Two-dimensional NO¹⁴⁺ at a bond length of 0.2, odd in x: a moment bootstrap for the energy, and which identities to add

An electron moves in the xz plane around two fixed nuclei on the z axis: A, of charge 8, at z = −0.1, and B, of charge 7, at z = 0.1. Its distances are a from A and b from B. E is the lowest level that is odd in x. In atomic units, without the constant Coulomb energy between A and B,
  H = −∇²/2 + V, with V = −8/a − 7/b.
A large variational calculation gives E ≈ −40.3058 (computed), and the continuum for this symmetry starts at 0. The task is to prove a lower bound without a basis set.

Use the elliptic coordinates λ = 5(a + b) and μ = 5(a − b), and let p = λ² − μ², so that λ ≥ 1, −1 ≤ μ ≤ 1 and V = 10μ/p − 150λ/p. The lowest state is unique and has no nodes beyond those that its symmetry forces, so it is χ times a function of λ and μ, where χ = x. As ∇²χ = 0, ∇²(χf) = χΔf, where Δf = ∇²f + 2∇χ·∇f/χ. Then
  |∇λ|² = 100(λ² − 1)/p, |∇μ|² = 100(1 − μ²)/p, ∇λ·∇μ = 0, Δλ = 300λ/p, Δμ = −300μ/p.

Let ψ be the lowest state, ⟨X⟩ the mean of X with weight |ψ|², and g = ∇ ln(ψ/χ). For any function f, ⟨f(H − E)⟩ = 0, which after integrating by parts reads
  ⟨f|g|²/2 + f(V − E) − Δf/4⟩ = 0.
For any vector field Y, integrating by parts gives
  ⟨Y·g + div Y/2⟩ = 0,
where div includes the weight |χ|², so that div(h∇v) = ∇h·∇v + hΔv. Here Y and ∇f must stay bounded near the charges, have no jumps, and grow at most like a power, so that no boundary term is left. The bootstrap keeps a few of these identities, forgets that they come from a wave function, and allows any probability distribution of the configuration and of g that satisfies them. The bound is the lowest energy of any allowed distribution. An identity that this distribution already satisfies can't improve it alone. One that it violates may not either, if other distributions tie with it. To prove a bound, add the identities with multipliers, so that f and Y become sums. Completing the square in g gives
  ⟨f(V − E) − Δf/4 + div Y/2 − |Y|²/(2f)⟩ ≤ 0, provided that f ≥ 0.
So if the function in these brackets is nowhere negative with E₀ in place of E, then (E − E₀)⟨f⟩ ≥ 0, and E ≥ E₀. “Proved” means that this was verified rigorously for all configurations by Bernstein subdivision. Proved bounds are rounded down, and the gaps and their percentages come from the bounds and E as printed. Limits are for ε → 0⁺, and a vanishing probability can still add to a mean that is large there. The distributions are rounded, so they meet even the kept identities only to within about 3% of their terms.

Each round scans a list of 28 simple identities for single additions, taking each f with its matching Y. It also looks for groups, by adding all the identities up to some degree and, if they gain, dropping the least useful in turn. It sets aside additions that gain too little, are numerically doubtful, or would bring more than 6 new identities or 17 in all. Of the rest it keeps the one with the largest estimate of ln(old gap/new gap)/(n + 1), even if another has a better bound. Here n is the number of identities added, and the gap is to the computed E. Any other additions shown are picked afterwards, and only if their bounds are worse and don't nearly tie. The tests on the distributions also come afterwards, and play no part in the choice.

Start with (1) and (2):
  (1) f = 1: ⟨|g|²⟩/2 + 10⟨μ/p⟩ − 150⟨λ/p⟩ − E = 0.
  (2) Y = ∇λ: ⟨∇λ·g⟩ + 150⟨λ/p⟩ = 0.
With f = 1 and Y = 1.067∇λ, E ≥ −57 is proved, which leaves a gap of 17 to the computed E.
The allowed distribution with the lowest energy is about this one (computed), which no wave function has:
  probability 1 at λ = 1/ε + 1, μ = 0 (far away, in the midplane), with g = −1.07∇λ
  probability 1.4ε at λ = 1, μ = ε − 1 (at A), with g = −1.07∇λ

Round 1. Some of the candidate identities, tested on this distribution with E = −57:
  (3) Y = μ∇μ: ⟨μ∇μ·g⟩ + 50⟨1/p⟩ − 200⟨μ²/p⟩ = 0.
    Here the left side is 0 + 35 − 140 ≈ −105.
  (4) Y = ∇μ: ⟨∇μ·g⟩ − 150⟨μ/p⟩ = 0.
    Here the left side is 0 + 105 ≈ 105.
Adding identities to those kept so far would give (computed):
  (3): E ≥ −42.2
  (4): E ≥ −50.0
Keep (3). With f = 1 and Y = 0.87∇λ − 0.27μ∇μ, E ≥ −42.25 is proved, which leaves a gap of 1.9.
The allowed distribution with the lowest energy is about this one (computed), which no wave function has:
  probability 1 at λ = 2.18, μ = −0.53 (0.17 from A), with g = −0.87∇λ − 0.14∇μ

Round 2. Some of the candidate identities, tested on this distribution with E = −42.25:
  (5) f = μ: ⟨μ|g|²⟩/2 + 75⟨μ/p⟩ − 150⟨λμ/p⟩ + 10⟨μ²/p⟩ − E⟨μ⟩ = 0.
    Here the left side is −16.9 − 8.9 + 38.8 + 0.6 − 22.4 ≈ −8.8.
  (6) Y = μ∇λ: ⟨μ∇λ·g⟩ + 150⟨λμ/p⟩ = 0.
    Here the left side is 38.7 − 38.8 ≈ −0.1.
  (4) as above.
    Here the left side is −2.3 + 17.8 ≈ 15.5.
  (7) f = λ²: ⟨λ²|g|²⟩/2 + 50⟨1/p⟩ − 200⟨λ²/p⟩ − 150⟨λ³/p⟩ + 10⟨λ²μ/p⟩ − E⟨λ²⟩ = 0.
    Here the left side is 152 + 11 − 213 − 348 − 6 + 201 ≈ −203.
  (8) Y = λ²∇λ: ⟨λ²∇λ·g⟩ + 250⟨λ³/p⟩ − 100⟨λ/p⟩ = 0.
    Here the left side is −347 + 579 − 49 ≈ 183.
  (9) Y = λ∇μ: ⟨λ∇μ·g⟩ − 150⟨λμ/p⟩ = 0.
    Here the left side is −4.9 + 38.8 ≈ 33.9.
Adding identities to those kept so far would give (computed):
  (5) and (6): E ≥ −41.32
  (4): E ≥ −41.16
  (7) and (8): no gain (meaning under about 1% of what is left to gain)
  (9): E ≥ −41.22
Keep (4). With f = 1 and Y = 0.85∇λ + (0.074 − 0.21μ)∇μ, E ≥ −41.17 is proved, which leaves a gap of 0.86.

Round 3. Some of the candidate identities:
  (10) Y = μ²∇λ: ⟨μ²∇λ·g⟩ + 150⟨λμ²/p⟩ = 0.
  (11) Y = λ∇λ: ⟨λ∇λ·g⟩ + 200⟨λ²/p⟩ − 50⟨1/p⟩ = 0.
  (12) f = λ: ⟨λ|g|²⟩/2 − 75⟨λ/p⟩ − 150⟨λ²/p⟩ + 10⟨λμ/p⟩ − E⟨λ⟩ = 0.
Adding identities to those kept so far would give (computed):
  (10): no gain
  (7) and (11): E ≥ −40.50
  (11) and (12): E ≥ −41.02
  (5) and (6): E ≥ −41.14
  (6): no gain
Keep (7) and (11). Leaving one of them out would give, for example (computed):
  (7) alone: no gain
With f = 1 + 0.004λ² and Y = (0.7883 + 0.036λ)∇λ + (0.075 − 0.21μ)∇μ, E ≥ −40.506 is proved, which leaves a gap of 0.20.
The allowed distribution with the lowest energy is about this one (computed), which no wave function has:
  probability 0.537 at λ = 1.77, μ = −0.35 (0.14 from A), with g = −0.841∇λ − 0.15∇μ
  probability 0.37 at λ = 4.06, μ = 1 (on the axis, 0.31 from B), with g = −0.877∇λ + 0.13∇μ
  probability 0.093 at λ = 1.8, μ = 0.71 (0.11 from B), with g = −0.842∇λ + 0.073∇μ

Round 4. Some of the candidate identities, tested on this distribution with E = −40.506:
  (13) f = μ²: ⟨μ²|g|²⟩/2 − 50⟨1/p⟩ + 200⟨μ²/p⟩ − 150⟨λμ²/p⟩ + 10⟨μ³/p⟩ − E⟨μ²⟩ = 0.
    Here the left side is 17.3 − 11.8 + 12.6 − 25.0 + 0.3 + 19.6 ≈ 13.0.
  (10) as above.
    Here the left side is −39.6 + 25.0 ≈ −14.6.
  (12) as above.
    Here the left side is 87 − 36 − 159 + 0.3 + 106 ≈ −2.
  (5) as above.
    Here the left side is 11.4 − 1.1 − 4.5 + 0.6 + 10.0 ≈ 16.4.
  (6) as above.
    Here the left side is −25.8 + 4.5 ≈ −21.3.
  (14) Y = μ²∇μ: ⟨μ²∇μ·g⟩ + 100⟨μ/p⟩ − 250⟨μ³/p⟩ = 0.
    Here the left side is −0.23 − 1.44 − 7.10 ≈ −8.77.
  (15) f = λμ: ⟨λμ|g|²⟩/2 + 10⟨λμ²/p⟩ − 150⟨λ²μ/p⟩ − E⟨λμ⟩ = 0.
    Here the left side is 52.8 + 1.7 − 41.5 + 52.2 ≈ 65.2.
  (16) Y = λμ∇λ: ⟨λμ∇λ·g⟩ + 200⟨λ²μ/p⟩ − 50⟨μ/p⟩ = 0.
    Here the left side is −120 + 55 + 0.7 ≈ −64.
Adding identities to those kept so far would give (computed):
  (12): E ≥ −40.486
  (5) and (6): E ≥ −40.479
  (10), (13) and (14): E ≥ −40.439
  (15) and (16): E ≥ −40.493
Keep (10), (13) and (14). Leaving one of them out would give, for example (computed):
  (10) and (13) alone: E ≥ −40.473
  (13) and (14) alone: E ≥ −40.463
With f = 1 + 0.005λ² + 0.034μ² and Y = (0.7805 + 0.042λ + 0.025μ²)∇λ + (0.0735 − 0.1772μ − 0.004μ²)∇μ, E ≥ −40.443 is proved, which leaves a gap of 0.14.
The allowed distribution with the lowest energy is about this one (computed), which no wave function has:
  probability 0.407 at λ = 3.97, μ = −0.5 (0.35 from A), with g = −0.877∇λ − 0.15∇μ
  probability 0.32 at λ = 1.74, μ = −0.28 (0.15 from A), with g = −0.841∇λ − 0.12∇μ
  probability 0.23 at λ = 1.74, μ = 0.6 (0.11 from B), with g = −0.84∇λ + 0.033∇μ
  probability 0.043 at λ = 1.9, μ = −1 (on the axis, 0.090 from A), with g = −0.841∇λ − 0.23∇μ

Round 5. Some of the candidate identities, tested on this distribution with E = −40.443:
  (12) as above.
    Here the left side is 87 − 36 − 159 − 0.5 + 107 ≈ −2.
  (8) as above.
    Here the left side is −649 + 695 − 47 ≈ −1.
  (17) f = λ³: ⟨λ³|g|²⟩/2 + 150⟨λ/p⟩ − 375⟨λ³/p⟩ − 150⟨λ⁴/p⟩ + 10⟨λ³μ/p⟩ − E⟨λ³⟩ = 0.
    Here the left side is 1020 + 70 − 1040 − 1280 − 8 + 1160 ≈ −80.
  (18) Y = λ³∇λ: ⟨λ³∇λ·g⟩ + 300⟨λ⁴/p⟩ − 150⟨λ²/p⟩ = 0.
    Here the left side is −2330 + 2560 − 160 ≈ 70.
  (19) Y = λ²∇μ: ⟨λ²∇μ·g⟩ − 150⟨λ²μ/p⟩ = 0.
    Here the left side is −7.7 + 30.2 ≈ 22.5.
  (15) as above.
    Here the left side is −29.9 + 1.3 + 30.2 − 32.6 ≈ −31.0.
  (16) as above.
    Here the left side is 68.0 − 40.3 + 0.4 ≈ 28.1.
Adding identities to those kept so far would give (computed):
  (8), (12), (17) and (18): E ≥ −40.389
  (19): E ≥ −40.432
  (15) and (16): E ≥ −40.433
Keep (8), (12), (17) and (18). Leaving one of them out would give, for example (computed):
  (8), (12) and (17) alone: E ≥ −40.432
  (12), (17) and (18) alone: E ≥ −40.436
With f = 1 + 0.29λ − 0.102λ² + 0.035μ² + 0.01113λ³ and Y = (0.89578 + 0.2037λ − 0.08λ² + 0.03μ² + 0.01λ³)∇λ + (0.091 − 0.223μ − 0.0044μ²)∇μ, E ≥ −40.392 is proved, which leaves a gap of 0.086.
One more round was tried, but did not end in a better proved bound.

With 13 identities, the gap is 0.52% of the first one, and 0.21% of the binding energy.